BH₄⁸⁺ as a trigonal bipyramid: a lower bound from the local energy, built term by term

An electron moves around these fixed nuclei, with positions (x, y, z) in bohr:
  1: charge 5 at (0.009, 0, 0)
  2: charge 1 at (−0.337, 0.2, 0)
  3: charge 1 at (−0.337, −0.2, 0)
  4: charge 1 at (−0.222, 0, 0.328)
  5: charge 1 at (−0.222, 0, −0.328)
E is the ground-state energy. In atomic units, without the constant repulsion between the nuclei, H = −∇²/2 + V, where V is the sum over the nuclei of −(charge)/(distance from the nucleus). Write Δ for ∇².
A variational calculation with many Gaussians gives E ≈ −22.469 (computed). The task is to prove a lower bound without a basis set.

Terms that are alike share a coefficient, and are written as sums:
  Σ is over all the nuclei
  Σ_A is over nucleus 1
  Σ_B is over nuclei 2 and 3
  Σ_C is over nuclei 4 and 5
  Σ_K is over the pairs (1, 2) and (1, 3), 0.40 apart
  Σ_M is over the pair (2, 3), 0.40 apart
  Σ_N is over the pairs (2, 4), (2, 5), (3, 4) and (3, 5), 0.40 apart
Inside a sum, a is the electron's distance from the first nucleus and b from the second. So |∇a| = 1 and Δa = 2/a, and c = ∇a·∇b is the cosine of the angle between the directions to the two nuclei. Also r² = x² + y² + z².

The local energy of φ = exp(−S) is
  W = Hφ/φ = V + ΔS/2 − |∇S|²/2.
For any state ψ, integration by parts gives ⟨ψ|H − W|ψ⟩ = ∫|∇ψ − ψ∇φ/φ|²/2 ≥ 0, so E ≥ inf W (Barta's inequality). Here S must be finite inside the region. It may have cusps, but no kink across a surface, which would add a delta function to W. W is concave in the coefficients of S, so optimizing them is a convex problem with one constraint for each configuration, and only a few constraints are active. Adding a multiple of f to S changes W at the rate Δf/2 − ∇S·∇f. It can raise the best bound by at most its coefficient times the sum of these rates, weighted by the active constraints' Lagrange multipliers. Limits are for ε → 0⁺. Where W diverges, the constraint is that its leading coefficient is not negative, and the rates are those of that coefficient. The rates use the printed coefficients. Multipliers and optimized values are only computed. The multipliers add up to 1, apart from those where W diverges, and negligible ones are left out. “Proved” means that W ≥ the bound was verified for all configurations by interval arithmetic on boxes, with 1/r as a coordinate far away, and with each pole bounded through its coefficient. Proved bounds are rounded down, and the gaps and their percentages come from the bounds and E as printed.

Start with S = α Σ_A(a) + β Σ_B(a) + γ Σ_C(a), a product of orbitals on all the nuclei. W's poles at the nuclei must not be negative, so α ≥ 5, β ≥ 1 and γ ≥ 1. But far away all the ∇a are parallel, so |∇S|² tends to at least 81, and the best bound is only −81/2. S needs each cusp only near its own nucleus.

Each new term comes from a scan of simple ones, with additive constants sized from the variational calculation. Every candidate in turn is added, with all the coefficients roughly optimized, and one is picked by how close its bound comes to the computed E, with a penalty for a long formula. The other candidates shown are sampled afterwards, favouring those that gain, but leaving out any that beat it or nearly tie. Pairs of the candidates shown are tried too, though some may be skipped. A pair is kept only if it looks clearly better than those tried that include the term picked and have no tiny coefficient. The search also tries dropping a term that it added earlier, or changing any additive constant in it. These tries are reported only when they are adopted.

Round 1. About 340 candidates are tried for a term δf, including these:
  f = ln(Σ(exp(−10a))), for which, with m for the sum, ∇m = Σ((−10 exp(−10a))∇a), Δm = Σ((100 − 20/a) exp(−10a)) and Δf = Δm/m − |∇m|²/m².
  f = Σ_C(√(0.2 + a²)), Δf = Σ_C(3/√(0.2 + a²) − a²/((0.2 + a²)√(0.2 + a²))).
  f = ln(10 Σ_A(exp(−2.5a)) + Σ_B(exp(−2.5a)) + Σ_C(exp(−2.5a))).
  f = ln(Σ_A(exp(−4a)) + Σ_B(exp(−4a)) + 0.5 Σ_C(exp(−4a))).
  f = Σ_K(ln(0.05 + ab)), Δf = Σ_K(2a/(b(0.05 + ab)) + 2b/(a(0.05 + ab)) + 2c/(0.05 + ab) − a²/(0.05 + ab)² − b²/(0.05 + ab)² − 2abc/(0.05 + ab)²).
  f = ln(Σ_A(exp(−4a)) + 0.5 Σ_B(exp(−4a)) + Σ_C(exp(−4a))).
  f = ln(Σ_A(exp(−2.5a)) + 0.5 Σ_B(exp(−2.5a)) + Σ_C(exp(−2.5a))).
With all the coefficients optimized again:
  f | best δ | bound
  ln(Σ(exp(−10a))) | −0.10 | −24.6
  Σ_C(√(0.2 + a²)) | −4.8 | −26.4
  ln(10 Σ_A(exp(−2.5a)) + Σ_B(exp(−2.5a)) + Σ_C(exp(−2.5a))) | −2.2 | −22.9
  ln(Σ_A(exp(−4a)) + Σ_B(exp(−4a)) + 0.5 Σ_C(exp(−4a))) | −0.63 | −23.8
  Σ_K(ln(0.05 + ab)) | 0.26 | −26.2
  ln(Σ_A(exp(−4a)) + 0.5 Σ_B(exp(−4a)) + Σ_C(exp(−4a))) | −0.50 | −23.7
  ln(Σ_A(exp(−2.5a)) + 0.5 Σ_B(exp(−2.5a)) + Σ_C(exp(−2.5a))) | −1.5 | −23.7
Keep ln(10 Σ_A(exp(−2.5a)) + Σ_B(exp(−2.5a)) + Σ_C(exp(−2.5a))), so that S = α Σ_A(a) + β Σ_B(a) + γ Σ_C(a) + δ ln(10 Σ_A(exp(−2.5a)) + Σ_B(exp(−2.5a)) + Σ_C(exp(−2.5a))).
With δ = −2.25, γ = 0, β = 0.064 and α = 0.24, E ≥ −22.95 is proved, which leaves a gap of 0.48 to the computed E.
At the optimum, the active constraints are:
  (1) (0.023, 0.174, 0.028), 0.18 from nucleus 1: multiplier 0.87
  (2) (−0.28, 0, 0.1), 0.23 from nuclei 2 and 3: multiplier 0.06
  (3) (−0.39, 0.24, 0), 0.066 from nucleus 2: multiplier 0.04
  (4) (−0.24, 0, 0.36), 0.037 from nucleus 4: multiplier 0.03

Round 2. About 330 candidates are tried for a term ηf, including these:
  f = Σ_K(ab/(0.1 + a + b)), Δf = Σ_K(2a/(b(0.1 + a + b)) + 2b/(a(0.1 + a + b)) + 2c/(0.1 + a + b) − 2a(2 + c)/(0.1 + a + b)² − 2b(2 + c)/(0.1 + a + b)² + 4ab(1 + c)/(0.1 + a + b)³).
  f = √(0.2 + r²), Δf = 3/√(0.2 + r²) − r²/((0.2 + r²)√(0.2 + r²)).
  f = Σ_K(ln(0.05 + ab)).
  f = Σ_N((a − b)²), Δf = Σ_N(12 − 4a/b − 4b/a − 4c).
With all the coefficients optimized again:
  f | rates at (1), (2), (3), (4) | weighted sum | best η | bound
  Σ_K(ab/(0.1 + a + b)) | −0.81, 0.76, 4.2, −2.7 | −0.57 | −0.14 | −22.90
  √(0.2 + r²) | 1.0, 0.21, −2.0, −1.9 | 0.75 | 0.47 | −22.70
  Σ_K(ln(0.05 + ab)) | −9.8, 9.0, 31, −23 | −7.4 | −0.019 | −22.84
  Σ_N((a − b)²) | 1.71, 4.80, −13.0, −35.8 | 0.18 | no gain (meaning under about 1% of what is left to gain)
Keep √(0.2 + r²), so that S = α Σ_A(a) + β Σ_B(a) + γ Σ_C(a) + δ ln(10 Σ_A(exp(−2.5a)) + Σ_B(exp(−2.5a)) + Σ_C(exp(−2.5a))) + η√(0.2 + r²).
With η = 0.5, δ = −2.6, γ = −0.05, β = 0.039 and α = −0.658, E ≥ −22.71 is proved, which leaves a gap of 0.24.
At the optimum, the active constraints are:
  (1) (−0.061, 0.167, 0.141), 0.23 from nucleus 1: multiplier 0.73
  (2) (−0.5, 0.28, 0), 0.18 from nucleus 2: multiplier 0.2
  (3) (0.05, 0, 0), 0.041 from nucleus 1: multiplier 0.07

Round 3. About 320 candidates are tried for a term ζf, including these:
  f = Σ_B(a²/(1 + a)), Δf = Σ_B(6/(1 + a) − 6a/(1 + a)² + 2a²/(1 + a)³).
  f = Σ_K(1/(a + b)), Δf = Σ_K(−2/(a(a + b)²) − 2/(b(a + b)²) + 4(1 + c)/(a + b)³).
  f = Σ_B(ln(0.02 + a²)), Δf = Σ_B(6/(0.02 + a²) − 4a²/(0.02 + a²)²).
  f = z²/√(0.2 + r²), Δf = −7z²/((0.2 + r²)√(0.2 + r²)) + 3r²z²/((0.2 + r²)²√(0.2 + r²)) + 2/√(0.2 + r²).
  f = Σ_N(1/(0.2 + ab)), Δf = Σ_N(−2a/(b(0.2 + ab)²) − 2b/(a(0.2 + ab)²) − 2c/(0.2 + ab)² + 2a²/(0.2 + ab)³ + 2b²/(0.2 + ab)³ + 4abc/(0.2 + ab)³).
  f = y²/(0.05 + r²), Δf = 2/(0.05 + r²) − 14y²/(0.05 + r²)² + 8r²y²/(0.05 + r²)³.
  f = Σ_M(1/(a + b)), Δf = Σ_M(−2/(a(a + b)²) − 2/(b(a + b)²) + 4(1 + c)/(a + b)³).
With all the coefficients optimized again:
  f | rates at (1), (2), (3) | weighted sum | best ζ | bound
  Σ_B(a²/(1 + a)) | 1.1, −0.69, −2.2 | 0.51 | 0.29 | −22.596
  Σ_K(1/(a + b)) | 17, 25, −70 | 13 | 0.0067 | −22.637
  Σ_B(ln(0.02 + a²)) | −0.18, −20, −31 | −6.3 | −0.023 | −22.611
  z²/√(0.2 + r²) | −0.088, 1.4, 2.2 | 0.37 | 0.051 | −22.696
  Σ_N(1/(0.2 + ab)) | −3.0, 68, 72 | 16 | 0.0081 | −22.590
  y²/(0.05 + r²) | −10, −0.42, 19 | −6.1 | −0.0036 | −22.687
  Σ_M(1/(a + b)) | 4.3, 17, 12 | 7.4 | 0.0053 | −22.676
Keep Σ_N(1/(0.2 + ab)), so that S = α Σ_A(a) + β Σ_B(a) + γ Σ_C(a) + δ ln(10 Σ_A(exp(−2.5a)) + Σ_B(exp(−2.5a)) + Σ_C(exp(−2.5a))) + η√(0.2 + r²) + ζ Σ_N(1/(0.2 + ab)).
With ζ = 0.008, η = 0.46, δ = −2.58, γ = 0.02, β = 0.081 and α = −0.612, E ≥ −22.593 is proved, which leaves a gap of 0.12.
At the optimum, the active constraints are:
  (1) (−0.07, 0.17, 0.14), 0.23 from nucleus 1: multiplier 0.68
  (2) (0.23, 0.56, 0), 0.60 from nucleus 1: multiplier 0.12
  (3) (0.055, 0, 0), 0.046 from nucleus 1: multiplier 0.08
  (4) (−0.404, 0.283, 0), 0.11 from nucleus 2: multiplier 0.06
  (5) (−0.21, 0, 0), 0.22 from nucleus 1: multiplier 0.04
  (6) (−0.22, 0, 0.38), 0.052 from nucleus 4: multiplier 0.02

Round 4. About 310 candidates are tried for a term κf, including these:
  f = x/(0.2 + r²), Δf = 8r²x/(0.2 + r²)³ − 10x/(0.2 + r²)².
  f = x/√(0.2 + r²), Δf = 3r²x/((0.2 + r²)²√(0.2 + r²)) − 5x/((0.2 + r²)√(0.2 + r²)).
  f = Σ_N(ln(0.2 + ab)), Δf = Σ_N(2a/(b(0.2 + ab)) + 2b/(a(0.2 + ab)) + 2c/(0.2 + ab) − a²/(0.2 + ab)² − b²/(0.2 + ab)² − 2abc/(0.2 + ab)²).
  f = ln(0.5 Σ_A(exp(−5a)) + Σ_B(exp(−5a)) + Σ_C(exp(−5a))).
  f = ln(Σ_A(exp(−10a)) + 0.7 Σ_B(exp(−10a)) + Σ_C(exp(−10a))).
  f = x/(0.02 + r²)², Δf = 24r²x/(0.02 + r²)⁴ − 20x/(0.02 + r²)³.
With all the coefficients optimized again:
  f | rates at (1), (2), (3), (4), (5), (6) | weighted sum | best κ | bound
  x/(0.2 + r²) | 4.9, −1.3, −34, 3.7, 25, 1.8 | 1.7 | 0.012 | −22.577
  x/√(0.2 + r²) | 2.0, −2.5, −14, 4.7, 10, 2.2 | 0.67 | 0.045 | −22.573
  Σ_N(ln(0.2 + ab)) | 7.0, −35, −21, 2.5, 37, 44 | 1.4 | 0.0080 | −22.585
  ln(0.5 Σ_A(exp(−5a)) + Σ_B(exp(−5a)) + Σ_C(exp(−5a))) | 0.69, 22, −29, −6.2, −10, −46 | −0.90 | −0.013 | −22.585
  ln(Σ_A(exp(−10a)) + 0.7 Σ_B(exp(−10a)) + Σ_C(exp(−10a))) | 21.5, 47.7, −147, −27.9, 13.3, −130 | 4.8 | 0.0046 | −22.568
  x/(0.02 + r²)² | −450, 46, −43000, −210, −250, −200 | −3800 | −0.0000085 | −22.574
Keep ln(Σ_A(exp(−10a)) + 0.7 Σ_B(exp(−10a)) + Σ_C(exp(−10a))), so that S = α Σ_A(a) + β Σ_B(a) + γ Σ_C(a) + δ ln(10 Σ_A(exp(−2.5a)) + Σ_B(exp(−2.5a)) + Σ_C(exp(−2.5a))) + η√(0.2 + r²) + ζ Σ_N(1/(0.2 + ab)) + κ ln(Σ_A(exp(−10a)) + 0.7 Σ_B(exp(−10a)) + Σ_C(exp(−10a))).
With κ = 0.0046, ζ = 0.0078, η = 0.47, δ = −2.71, γ = 0.006, β = 0.068 and α = −0.852, E ≥ −22.571 is proved, which leaves a gap of 0.10.

So far, S = −0.852 Σ_A(a) + 0.068 Σ_B(a) + 0.006 Σ_C(a) − 2.71 ln(10 Σ_A(exp(−2.5a)) + Σ_B(exp(−2.5a)) + Σ_C(exp(−2.5a))) + 0.47√(0.2 + r²) + 0.0078 Σ_N(1/(0.2 + ab)) + 0.0046 ln(Σ_A(exp(−10a)) + 0.7 Σ_B(exp(−10a)) + Σ_C(exp(−10a)))
gives E ≥ −22.571. The gap is 0.45% of the binding energy, −E.

The search went further. Those steps are left out, as each gained little or was not proved, but they did lead to a better bound. The best one proved is E ≥ −22.56, which leaves a gap of 0.091, and comes from
  S = −0.76 Σ_A(a) + 0.0715 Σ_B(a) + 0.013 Σ_C(a) − 2.674 ln(10 Σ_A(exp(−2.5a)) + Σ_B(exp(−2.5a)) + Σ_C(exp(−2.5a))) + 0.432√(0.2 + r²) + 0.0066 Σ_N(1/(0.2 + ab)) + 0.005 ln(Σ_A(exp(−10a)) + 0.7 Σ_B(exp(−10a)) + Σ_C(exp(−10a))) + 0.002 Σ_N(1/(a + b)).